Proving Temple's hypothesis for ¹A₁, ³A₁ and ³E in LiH₅⁶⁺ (centred trigonal bipyramid, R = 1.5 bohr)

Two electrons move in the continuum around fixed nuclei: Li and H(2) are the poles of a trigonal bipyramid and H(3), H(4) and H(5) its equator, all at a distance R from H(1) at its centre, where R = 1.5. In atomic units Ĥ = h₁ + h₂ + 1/r₁₂, with h = −∇²/2 − 1/r_H(1) − 3/r_Li − 1/r_H(2) − 1/r_H(3) − 1/r_H(4) − 1/r_H(5). Energies omit the nuclear repulsion, 4·1/1.5 + 3/1.5 + 3·1/2.1213 + 3·3/2.1213 + 3·1/2.5981 + 3/3 ≈ 12.478. The point group is C3v, with H(1) at (0, 0, −0.38), Li at (0, 0, 1.13), H(2) at (0, 0, −1.88) and H(3) at (1.50, 0, −0.38) and the others placed by symmetry. In each of the sectors ¹A₁ (totally symmetric), ³A₁ and ³E (transforming like x), the levels are E₀ ≤ E₁ ≤ …, with each multiplet counted once. How much repulsion must a bound on E₁ keep for Temple's inequality to bound E₀?

Bounds are rounded outwards (lower ones and ρ down, upper ones up). Gaps and widths come from the printed numbers, and the gaps are rounded up.

For a normalized ψ of K symmetrized correlated Gaussians, λ = ⟨Ĥ⟩ is an upper bound and r = (Ĥ − λ)ψ is the residual. If λ < ρ ≤ E₁, then (Ĥ − E₀)(Ĥ − ρ) ≥ 0, which gives Temple's E₀ ≥ λ − ‖r‖²/(ρ − λ). Even with half its kinetic energy, h is certified to stay above −13.9. So with T the electrons' kinetic energy and any s > 0, Ĥ + c ≥ (T + s)/2 for c = 27.8 + s/2. Dividing the product by Ĥ + c discounts the residual's short wavelengths, and gives the weighted bound E₀ ≥ λ − μ(ρ + c)/(ρ − λ) for a certified μ ≥ 2⟨r|(T + s)⁻¹|r⟩. Both norms are rounded up far enough to cover the rounding of λ.

The states of h below −2.27 are counted by the eigenvalues above 1 of its Birman–Schwinger kernel. Expanding that in 1224 Sturmians, with a bound on the rest, shows that eigenvalue number 13 is at most 0.959, so there are only 12: 6×a₁ + 3×e. Gaussian orbitals |i⟩ approximate those, and 3×e + 4×a₁ more, marked °, allow for correlation. Bounds on their residuals prove h ≥ Σ eᵢ|i⟩⟨i| − 2.27(1 − P), where P projects on all 22. These are the main ones used below, with their radius about the centre of charge, their mean inverse distance from each kind of centre (which shows where they sit) and their e:

orbital | √⟨r²⟩ | ⟨1/r_H(1)⟩ | ⟨1/r_Li⟩ | ⟨1/r_H(2)⟩ | ⟨1/r_H(3)⟩ | e
1a₁ | 1.21 | 0.71 | 2.94 | 0.34 | 0.48 | −6.951
2a₁ | 1.15 | 1.41 | 0.78 | 0.64 | 0.67 | −4.736
1e | 1.56 | 0.74 | 0.66 | 0.45 | 0.67 | −3.755
3a₁ | 1.80 | 0.76 | 0.61 | 1.10 | 0.52 | −3.347
4a₁ | 2.0 | 0.72 | 0.67 | 0.38 | 0.54 | −3.078
2e | 1.9 | 0.58 | 0.72 | 0.42 | 0.56 | −2.905
5a₁ | 2.3 | 0.62 | 0.72 | 0.36 | 0.46 | −2.609
3e | 2.1 | 0.58 | 0.48 | 0.44 | 0.53 | −2.579
6a₁ | 2.1 | 0.62 | 0.64 | 0.78 | 0.51 | −2.351
7a₁° | 2.2 | 0.73 | 0.57 | 1.17 | 0.47 | −1.702
5e° | 2.0 | 0.58 | 1.09 | 0.39 | 0.53 | −1.615
10a₁° | 2.1 | 0.67 | 1.95 | 0.56 | 0.51 | −0.892

Without repulsion a configuration has its bare energy, the sum of its e. A state with an electron outside P is only known to lie above −6.951 − 2.27 = −9.221, a ceiling on every bound from these orbitals. Bazley's projection restores part of the repulsion: by Cauchy–Schwarz, 1/r₁₂ is at least the operator that is (Q r₁₂ Q)⁻¹ on a set Q of configurations and 0 elsewhere, so that replacement lowers every level. A bound is set either by an eigenvalue of the matrix inside Q or by something left outside. Q starts from the lowest two configurations. Each later step adds the lowest one outside if that holds the bound down, and otherwise the one that gains most at that step. The first few give a certificate: with their bare energies D on a diagonal and a rounded matrix M ≥ Q r₁₂ Q, completing squares in D + M⁻¹ − x leaves as many negative ones as there are eigenvalues below x. That is done with the exact M⁻¹ and shown rounded, without terms under 0.0005, and rounding M and x can leave it a little below the table's row for the same configurations. The conclusions use each table's last row, and not these short certificates. Each table also shows how far below λ the two bounds on E₀ fall with that ρ, rounded up.

¹A₁ has 10·11/2 (a₁⊗a₁) + 6·7/2 (e⊗e) = 76 configurations. With K = 128 (96 s), λ = −12.245755, ‖r‖² = 0.508, s = 5, c = 30.3 and μ = 1.78×10⁻⁵.

added to Q | its bare energy | ρ set by | ρ | ρ − λ | Temple gap | weighted gap
nothing |  | 1a₁ 2a₁ | −11.687 | 0.558755 | 0.910 | 0.000593
(1a₁)² | −6.951 − 6.951 = −13.902 | 1a₁ 2a₁ | −11.687 | 0.558755 | 0.910 | 0.000593
1a₁ 2a₁ | −6.951 − 4.736 = −11.687 | Q's matrix | −11.056 | 1.189755 | 0.427 | 0.000288
1a₁ 3a₁ | −6.951 − 3.347 = −10.298 | Q's matrix | −11.027 | 1.218755 | 0.417 | 0.000282
1a₁ 6a₁ | −6.951 − 2.351 = −9.302 | Q's matrix | −11.018 | 1.227755 | 0.414 | 0.000280
1a₁ 10a₁° | −6.951 − 0.892 = −7.843 | Q's matrix | −11.008 | 1.237755 | 0.411 | 0.000278
1a₁ 5a₁ | −6.951 − 2.609 = −9.560 | Q's matrix | −11.002 | 1.243755 | 0.409 | 0.000277
all 76 |  | Q's matrix | −10.969 | 1.276755 | 0.398 | 0.000270

Dropping the repulsion already gives ρ > λ. For the first three, with x = −11.028:

rows of M | rows of M⁻¹, to four decimals | diagonal of D + M⁻¹ − x
0.751  −0.190  −0.064 | 1.3827  0.1778  0.0728 | −1.4913
−0.190  1.674  −0.480 | 0.1778  0.6568  0.1368 | −0.0022
−0.064  −0.480  2.388 | 0.0728  0.1368  0.4482 | 1.1782

The quadratic form is about −1.491(v₁ − 0.119v₂ − 0.049v₃)² + 1.182(v₃ + 0.123v₂)² + 0.0011v₂². Outside Q nothing is below 1a₁ 4a₁ at −10.029, so E₁ ≥ −11.028, against the table's −11.027.

³A₁ has 10·9/2 (a₁⊗a₁) + 6·5/2 (e⊗e) = 60 configurations. With K = 128 (100 s), λ = −11.069986, ‖r‖² = 0.720, s = 10, c = 32.8 and μ = 4.45×10⁻⁵.

added to Q | its bare energy | ρ set by | ρ | ρ − λ | Temple gap | weighted gap
nothing |  | 1a₁ 3a₁ | −10.298 | 0.771986 | 0.933 | 0.001298
1a₁ 2a₁ | −6.951 − 4.736 = −11.687 | 1a₁ 3a₁ | −10.298 | 0.771986 | 0.933 | 0.001298
1a₁ 3a₁ | −6.951 − 3.347 = −10.298 | 1a₁ 4a₁ | −10.029 | 1.040986 | 0.692 | 0.000974
1a₁ 4a₁ | −6.951 − 3.078 = −10.029 | Q's matrix | −9.861 | 1.208986 | 0.596 | 0.000845
1a₁ 6a₁ | −6.951 − 2.351 = −9.302 | Q's matrix | −9.841 | 1.228986 | 0.586 | 0.000832
1a₁ 10a₁° | −6.951 − 0.892 = −7.843 | Q's matrix | −9.836 | 1.233986 | 0.584 | 0.000829
1a₁ 7a₁° | −6.951 − 1.702 = −8.653 | Q's matrix | −9.831 | 1.238986 | 0.582 | 0.000825
all 60 |  | Q's matrix | −9.817 | 1.252986 | 0.575 | 0.000817

Dropping the repulsion already gives ρ > λ. For the first three, with x = −9.862:

rows of M | rows of M⁻¹, to four decimals | diagonal of D + M⁻¹ − x
1.777  −0.418  −0.169 | 0.5915  0.1017  0.0503 | −1.2335
−0.418  2.430  0.001 | 0.1017  0.4290  0.0084 | −0.0070
−0.169  0.001  1.984 | 0.0503  0.0084  0.5083 | 0.3413

The quadratic form is about −1.234(v₁ − 0.082v₂ − 0.041v₃)² + 0.343(v₃ + 0.037v₂)² + 0.0009v₂². Outside Q nothing is below 1a₁ 5a₁ at −9.560, so E₁ ≥ −9.862, against the table's −9.861.

³E has 10·6 (a₁⊗e) + 6·5/2 (e⊗e) = 75 configurations. With K = 128 (94 s), λ = −10.11703, ‖r‖² = 0.627, s = 10, c = 32.8 and μ = 8.61×10⁻⁵.

added to Q | its bare energy | ρ set by | ρ | ρ − λ | Temple gap | weighted gap
nothing |  | 1a₁ 2e | −9.856 | 0.26103 | 2.41 | 0.00757
1a₁ 1e | −6.951 − 3.755 = −10.706 | 1a₁ 2e | −9.856 | 0.26103 | 2.41 | 0.00757
1a₁ 2e | −6.951 − 2.905 = −9.856 | 1a₁ 3e | −9.530 | 0.58703 | 1.07 | 0.00342
1a₁ 3e | −6.951 − 2.579 = −9.530 | Q's matrix | −9.301 | 0.81603 | 0.769 | 0.00248
1a₁ 5e° | −6.951 − 1.615 = −8.566 | Q's matrix | −9.271 | 0.84603 | 0.742 | 0.00240
4a₁ 2e | −3.078 − 2.905 = −5.983 | Q's matrix | −9.269 | 0.84803 | 0.740 | 0.00239
2e 5a₁ | −2.905 − 2.609 = −5.514 | Q's matrix | −9.268 | 0.84903 | 0.739 | 0.00239
all 75 |  | Q's matrix | −9.256 | 0.86103 | 0.729 | 0.00236

Dropping the repulsion already gives ρ > λ. For the first three, with x = −9.302:

rows of M | rows of M⁻¹, to four decimals | diagonal of D + M⁻¹ − x
1.851  −0.397  −0.081 | 0.5660  0.1160  0.0201 | −0.8380
−0.397  1.939  −0.010 | 0.1160  0.5395  0.0063 | −0.0145
−0.081  −0.010  2.336 | 0.0201  0.0063  0.4288 | 0.2008

The quadratic form is about −0.838(v₁ − 0.138v₂ − 0.024v₃)² + 0.201(v₃ + 0.045v₂)² + 0.0012v₂². Outside Q nothing is below the ceiling at −9.221, so E₁ ≥ −9.302, against the table's −9.301.

Below, E₀ is enclosed by λ and the smallest gap. Separate Ritz calculations bound E₁ from above. The width of E₀'s enclosure is given relative to the ionization energy (the ion's ground energy, from a separate trial function, less this level's upper bound: −6.950 + 12.245 = 5.295 for ¹A₁, −6.950 + 11.069 = 4.119 for ³A₁, −6.950 + 10.117 = 3.167 for ³E).

sector | leading configurations of E₀ → E₁ (uncertified) | E₀ | width | E₁ | E₁ − E₀
¹A₁ | (1a₁)² (94%) → 1a₁ 2a₁ (91%) | [−12.246025, −12.245755] | 0.0051% | [−10.969, −10.919] | [1.276, 1.328]
³A₁ | 1a₁ 2a₁ (98%) → 1a₁ 3a₁ (95%) | [−11.070803, −11.069986] | 0.020% | [−9.817, −9.804] | [1.252, 1.267]
³E | 1a₁ 1e (97%) → 1a₁ 2e (95%) | [−10.11939, −10.11703] | 0.075% | [−9.256, −9.210] | [0.861, 0.910]

The second Ritz value of ψ's Gaussians, −9.769 in ³A₁ and −9.194 in ³E, is above E₁ and would be a false ρ. The lowest triplet is ³A₁, as the same methods give ³E ≥ −10.11939 and at least −9.221 in every other sector.